The monomer–dimer gas on the Shastry–Sutherland lattice with two types of bond

The infinite Shastry–Sutherland lattice has sites A, B, C and D in each cell (r₁,r₂). With a bare letter meaning cell 0, the bonds of type 1 are the translates of A–B, A–B(−1,0), A–C, A–C(0,−1), A–D(−1,−1), B–D, B–D(0,−1), C–D and C–D(−1,0); those of type 2 are the translates of B–C. Dimers cover bonds, no two sharing a site, with activity 2z on type 1 and z on type 2, where z = 1. Bound the pressure p = lim (ln Z)/N per site.

Bounds are rounded outwards (lower ones down, upper ones up). Gaps and percentages come from the printed numbers.

By Heilmann–Lieb the matching polynomial's roots are real, with squares x ≤ 4×8 = 32, as a path continues along bonds of total weight at most 8. So p is the mean of g(x) = ½ ln(1 + x), whose derivatives alternate in sign. By Godsil, ⟨xᵏ⟩ counts closed walks of length 2k on the tree of self-avoiding paths, each outward step weighted by its activity over z.

From A or D, the paths of 1, 2, … steps weigh 10, 72, 520, 3568, 24320, and the closed walks of 2, 4, … steps 10, 10² + 4×2×7 + 2×8 = 172, 10³ + 2×10×72 + 4×2×7² + 2×8² + 520 = 3480, then 76232 and 1750528.
From B or C, the paths of 1, 2, … steps weigh 9, 72, 496, 3448, 23568, and the closed walks of 2, 4, … steps 9, 9² + 4×2×8 + 8 = 153, 9³ + 2×9×72 + 4×2×8² + 8² + 496 = 3097, then 67977 and 1563721.
With four rings of 3 bonds per cell, of total weight 24, the mean first departs from that on the tree of all non-reversing paths at k = 3: 6649/2 − 6×24/4 = 6577/2.

For k = 0, 1, …, the moments mₖ = ⟨xᵏ⟩ begin 1, 19/2, 325/2, 6577/2, 144209/2, 3314249/2, 78559873/2, 1903257865/2. The means of (32 − x)xᵏ begin 45/2, 283/2, 3823/2, 66255/2, 1300439/2, 27496095/2.

A Gauss, Radau or Lobatto rule replaces the spectrum by a few weighted nodes with the same moments up to order K, fixing none, one or both ends of x's range as nodes. The others are the roots of a polynomial that is orthogonal under the weight which vanishes at those ends. The rule integrates a Hermite interpolant of g, whose remainder has one sign, so rules with a node at 0 give lower bounds and the others upper bounds.
K = 1: Lobatto gives (45/64) g(0) + (19/64) g(32), so p ≥ 0.519.
   Gauss gives g(19/2), so p ≤ 1.176.
K = 2: Radau gives (289/650) g(0) + (361/650) g(325/19), so p ≥ 0.804.
   Radau gives 0.8751 g(283/45) + (289/2314) g(32) ≈ 0.8691 + 0.2183, so p ≤ 1.088.
K = 3: Lobatto gives 0.3758 g(0) + 0.5665 g(3823/283) + 0.05774 g(32) ≈ 0 + 0.7576 + 0.1009, so p ≥ 0.858.
   Gauss, from the roots of 289x² − 6979x + 19338, gives 0.6449 g(3.193) + 0.35507 g(20.956) ≈ 0.4622 + 0.5484, so p ≤ 1.011.
K = 4: Radau, from the roots of 9669x² − 301223x + 1805498, gives 0.2853 g(0) + 0.4665 g(8.100) + 0.24816 g(23.054) ≈ 0 + 0.5151 + 0.3946, so p ≥ 0.909.
   Radau, from the roots of 45973x² − 949783x + 2067418, gives 0.57695 g(2.4727) + 0.39558 g(18.187) + 0.02747 g(32) ≈ 0.3591 + 0.5843 + 0.0480, so p ≤ 0.992.
K = 5: Lobatto, from the roots of x² − 27.748x + 140.72, gives 0.2557 g(0) + 0.4396 g(6.679) + 0.2916 g(21.07) + 0.01314 g(32) ≈ 0 + 0.448 + 0.451 + 0.023, so p ≥ 0.922.
   Gauss, from the roots of 128773x³ − 4910586x² + 45752211x − 60145790, gives 0.4652 g(1.567) + 0.3510 g(12.26) + 0.1838 g(24.31) ≈ 0.219 + 0.454 + 0.297, so p ≤ 0.970.

Gaps are relative to the last row's midpoint, p ≈ 0.950, and some odd K are skipped.
K | p ≥ | p ≤ | gap/p
6 | 0.936 | 0.965 | 3.1%
7 | 0.940 | 0.957 | 1.8%
8 | 0.944 | 0.956 | 1.3%
10 | 0.9477 | 0.9517 | 0.42%
12 | 0.9488 | 0.9505 | 0.18%
These rules and 12 exact moments took 0.9 s. The Mayer series begins 19/4 − 325/8 + 6577/12 − 144209/16 ≈ −8501, with growing terms. At K = 8, knowing only x ≤ 64 gives p ≤ 0.957, and having no ceiling p ≤ 0.957, which multiply the gap by 1.1 and 1.1.

The covered share of the sites is ρ = ⟨zx/(1 + zx)⟩. Its derivatives in x alternate too, and the rules without the top node are Padé approximants. These are the first few.
ρ ≤ 19z/(2 + 19z) ≤ 0.9048
ρ ≥ 361z/(38 + 650z) ≥ 0.5247
ρ ≤ (5491z + 38676z²)/(578 + 13958z + 38676z²) ≤ 0.8301
ρ ≥ (183711z + 2580812z²)/(19338 + 602446z + 3610996z²) ≥ 0.6531
ρ ≤ (2446687z + 51449909z² + 120291580z³)/(257546 + 9821172z + 91504422z² + 120291580z³) ≤ 0.7851
K = 12 gives 0.7350 ≤ ρ ≤ 0.7428. The Bethe approximation, which ignores rings, gives p ≈ 0.9526, and that lies 0.22% of p above the upper bound.